Relaxation rate of a birth–death process with cooperatively repressed production

A count n = 0, 1, 2, … rises by one at rate b(n) = 2n²/(n² + 16) + 20/(n² + 4) (cooperative self-activation + cooperatively repressed production) and falls by one at rate d(n) = 0.5n (decay). Bound the generator's gap Δ, with no cut-off on n.

Bounds are rounded outwards (lower ones down, upper ones up), and the constant B in Hardy's inequality is rounded up. Percentages come from the printed bounds.

For any observable f, the differences f(n+1) − f(n) decay under a tridiagonal matrix whose row n is −d(n), a(n) = b(n) + d(n+1), −b(n+1). Constants drop out, so its lowest level is Δ. A positive trial vector with successive ratios v(n) gives Chen's Barta-type bound Δ ≥ inf κ(n), κ = a(n) − d(n)/v(n−1) − b(n+1)v(n).
With v = 1, κ = (n⁸ + 4n⁷ + 46n⁶ + 76n⁵ + 549n⁴ + 2576n³ + 5644n² + 22784n + 15040)/[2(n² + 16)(n² + 2n + 5)(n² + 4)(n² + 2n + 17)], and runs 47/34, 146/85, 1.142, 0.7585, 0.5908, 0.5246, 0.4996, 0.4909, 0.4887, 0.4890, 0.4900, …. Its least value is at n = 8, so Δ ≥ 0.488.
With v = 8/7, κ runs 27/34, 1.366, 0.9439, 0.6602, 0.5681, 0.5678, 0.6053, 0.6578, …. Its least value is at n = 5, so Δ ≥ 0.567.

From π(n+1)/π(n) = b(n)/d(n+1), the equilibrium π runs 0.0026, 0.026, 0.107, 0.208, 0.235, 0.188, 0.119, 0.064, 0.030, 0.013, 0.0049, …, with median 4. Hardy's inequality gives Δ ≥ 1/(4B), where B is the largest product of a tail's probability and the resistance Σ1/(πb) between it and the median. From the unrounded π, the largest on each side are 0.344 × 2.13 for n ≤ 3 and 0.234 × 4.92 for n ≥ 6. So Δ ≥ 1/(4 × 1.16) ≥ 0.215.

To force κ ≥ x, take p(n) = b(n+1)v(n) from the pivots p(n) = a(n) − x − b(n)d(n)/p(n−1). Long values of b, d and a are shown to five digits, but used unrounded:
n | b | d | a | p at x = 0.65, rounded down | at 0.66, up
0 | 5 | 0 | 5.5 | 4.85 | 4.84
1 | 70/17 | 0.5 | 87/17 | 4.043 | 4.033
2 | 2.9 | 1 | 4.4 | 3.032 | 3.021
3 | 734/325 | 1.5 | 1384/325 | 2.491 | 2.478
4 | 2 | 2 | 4.5 | 2.244 | 2.226
5 | 1.9092 | 2.5 | 4.9092 | 2.132 | 2.105
6 | 49/26 | 3 | 70/13 | 2.082 | 2.039
7 | 1.8851 | 3.5 | 5.8851 | 2.066 | 1.99
8 | 161/85 | 4 | 1087/170 | 2.076 | 1.927
9 | 1.9054 | 4.5 | 6.9054 | 2.125 | 1.796
10 | 1445/754 | 5 | 2796/377 | 2.257 | 1.422
11 | 1.9264 | 5.5 | 7.9264 | 2.581 | −0.1845
12 | 358/185 | 6 | 3121/370 | – | –
As p(11) ≥ (4/3)b(12), continue with v = 4/3. Then κ(12 + j) − 0.65 is at least a ratio of polynomials with no negative coefficient, so Δ ≥ 0.65. The pivot −0.1845 shows that a finite block has a level at or below 0.66, so Δ ≤ 0.66.

The same two tests, with x optimized:
pivots kept | tail v | Δ ≥ | Δ ≤ | width over the best upper bound | seconds
3 | 8/7 | 0.567 | 2.69 | 325% | 0.5
5 | 8/7 | 0.567 | 1.39 | 126% | 0.5
8 | 11/10 | 0.6480 | 0.784 | 21% | 0.5
10 | 11/10 | 0.6508 | 0.686 | 5.4% | 0.5
13 | 21/20 | 0.653623 | 0.6558 | 0.33% | 0.5
15 | 21/20 | 0.653663 | 0.65389 | 0.035% | 0.5
18 | 21/20 | 0.653670 | 0.653675 | <0.001% | 0.5

So 0.653670 ≤ Δ ≤ 0.653675, a width of under 0.001% of the upper bound. Hardy reaches 33% of that bound, and v = 8/7 reaches 87%. The test function n has ⟨b⟩/Var n ≈ 2.17/3.16, about 1.05 times that bound (uncertified).